Casimir inequalities for a spin-(½, 1, ½, ½) Heisenberg strip with four sites, one square and one pentagon per cell

Each cell n ∈ ℤ has spins aₙ, bₙ, cₙ and dₙ of lengths ½, 1, ½ and ½ (ħ = 1), and

H = Σₙ [aₙ·cₙ + 2 (aₙ·dₙ + dₙ·cₙ₊₁) + aₙ·aₙ₊₁ + bₙ·aₙ₊₁ + cₙ·bₙ₊₁].

Bound the ground-state energy per cell, e, in exact rationals by adding angular momenta.

Bounds and percentage ranges are rounded outwards (lower ends down, upper ends up), but a fraction's decimal after ≈ is rounded to the nearest. The gap and percentages come from the printed bounds.

Averaged over n, let x = ⟨aₙ·cₙ⟩, y = ⟨aₙ·dₙ⟩, z = ⟨aₙ·aₙ₊₁⟩, u = ⟨bₙ·aₙ₊₁⟩, v = ⟨cₙ·bₙ₊₁⟩ and w = ⟨dₙ·cₙ₊₁⟩, so that e = x + 2y + z + u + v + 2w. A block here is two groups of spins, with one coupling inside each and one between them. The pairs in a group of total length A add up to [A(A + 1) − Σs(s + 1)]/2, and groups of lengths A ≥ B have a scalar product in [−B(A + 1), AB]. A block's lowest level is a linear inequality on the means, and a linear program combines these.

Single bonds give x ≥ −3/4, y ≥ −3/4, z ≥ −3/4, u ≥ −1, v ≥ −1 and w ≥ −3/4, so e ≥ −3/4 − 3/2 − 3/4 − 1 − 1 − 3/2 = −13/2 = −6.5.

Blocks of three spins:
- a₂·(b₁ + c₂) ≥ −½×(3/2 + 1), so x + u ≥ −5/4 (the last optimum had −7/4).
- a₁·(d₁ + a₂) ≥ −½×(1 + 1), so y + z ≥ −1 (was −3/2).
- d₁·(a₁ + c₂) ≥ −½×(1 + 1), so y + w ≥ −1 (was −3/2).
- c₂·(d₁ + b₃) ≥ −½×(3/2 + 1), so v + w ≥ −5/4 (was −7/4).
Then e = (x + u) + (y + z) + (y + w) + (v + w) ≥ −5/4 − 1 − 1 − 5/4 = −9/2 = −4.5. An optimal point is x = −1/2, y = −1/2, z = −1/2, u = −3/4, v = −3/4, w = −1/2.

Blocks of four spins:
- c₂·(d₁ + a₂ + b₃) ≥ −½×(2 + 1), so x + v + w ≥ −3/2 (was −7/4).
- a₂·(a₁ + b₁ + d₂) ≥ −½×(2 + 1), so y + z + u ≥ −3/2 (was −7/4).
Then e = (x + v + w) + (y + z + u) + (y + w) ≥ −3/2 − 3/2 − 1 = −4. An optimal point is x = −1/4, y = −3/4, z = −1/4, u = −1/2, v = −1, w = −1/4. Such blocks of five or six gain nothing in x, y, z, u, v and w alone.

All two-group blocks of up to six among nine consecutive spins (ordered a₁, b₁, c₁, d₁, a₂, …), with 32 unknowns, give e ≥ −3.8555 from 25 inequalities, a separate certificate that is not printed.

From above, take products of blocks in which two groups at full length are coupled to their least total spin. The projection theorem gives the moments, and a bond between blocks has their product. Periods of 1 and 2 cells were searched.
- Single spins, repeated every cell: point a₁, c₁ up and b₁, d₁ down. Then x = 1/4, y = −1/4, z = 1/4, u = −1/2, v = −1/2 and w = −1/4, so e ≤ −3/2 = −1.5.
- Pairs, repeated every two cells: couple b₁ with a₂ to total spin ½, pointing down, so that ⟨b₁·a₂⟩ = −1, ⟨bᶻ₁⟩ = −2/3 and ⟨aᶻ₂⟩ = 1/6; likewise b₂ with a₃, pointing up; couple d₁ with c₂ to a singlet, so that ⟨d₁·c₂⟩ = −3/4; likewise d₂ with c₃. Then x = 0, y = 0, z = −1/36, u = −1, v = 0 and w = −3/4, so e ≤ −91/36 ≈ −2.5278.
- Up to five spins, repeated every two cells: couple b₁ + d₂ (spin 3/2) with a₂ to total spin 1, pointing up, so that ⟨b₁·a₂⟩ = −5/6, ⟨a₂·d₂⟩ = −5/12, ⟨bᶻ₁⟩ = 5/6, ⟨dᶻ₂⟩ = 5/12 and ⟨aᶻ₂⟩ = −1/4; couple c₁ + a₃ (spin 1) with b₂ to a singlet, so that, for example, ⟨c₁·b₂⟩ = −1; couple d₁ with c₂ to a singlet, so that ⟨d₁·c₂⟩ = −3/4. Then x = 0, y = (0 − 5/12)/2 = −5/24, z = 0, u = (−5/6 − 1)/2 = −11/12, v = (−1 + 0)/2 = −1/2 and w = (−3/4 + 0)/2 = −3/8, so e ≤ −31/12 ≈ −2.5833.

Numerically, locally translation-invariant density matrices on 10 spins certify e ≥ −3.629 (0.7 s for the best cluster tried), and a matrix-product state of bond dimension 32 certifies e ≤ −3.396 (2 s). The gap between the rational bounds −3.8555 (from all two-group blocks) and −31/12 is 1.27, about 37% of |e| ≈ 3.396. By the numerical bounds, the rational lower bound's own error is 17 to 37% of that gap.

The matrix-product state has x = −0.155, y = −0.422, z = −0.132, u = −0.673, v = −0.687 and w = −0.453 (uncertified). Its excess over −4, which includes its own error, is the sum of each inequality's slack times its multiplier:

inequality | slack | multiplier | product
x + v + w ≥ −3/2 | 0.205 | 1 | 0.205
y + z + u ≥ −3/2 | 0.273 | 1 | 0.273
y + w ≥ −1 | 0.125 | 1 | 0.125

These products, from the rounded means, add up to 0.603.

With coupling J on the y and w bonds, e = x + Jy + z + u + v + Jw. Keep to coupled pairs. Other blocks then matter too:
- a₂·(a₁ + b₁) ≥ −½×(3/2 + 1), so z + u ≥ −5/4.
- c₁·(a₁ + b₂) ≥ −½×(3/2 + 1), so x + v ≥ −5/4.

J | optimal x, y, z, u, v, w | e ≥
0 to 1 | −1/4, −1/4, −1/4, −1, −1, −1/4 | −5/2 − (1/2)J
1 to 4 | −1/4, −3/4, −1/4, −1/2, −1, −1/4 | −2 − J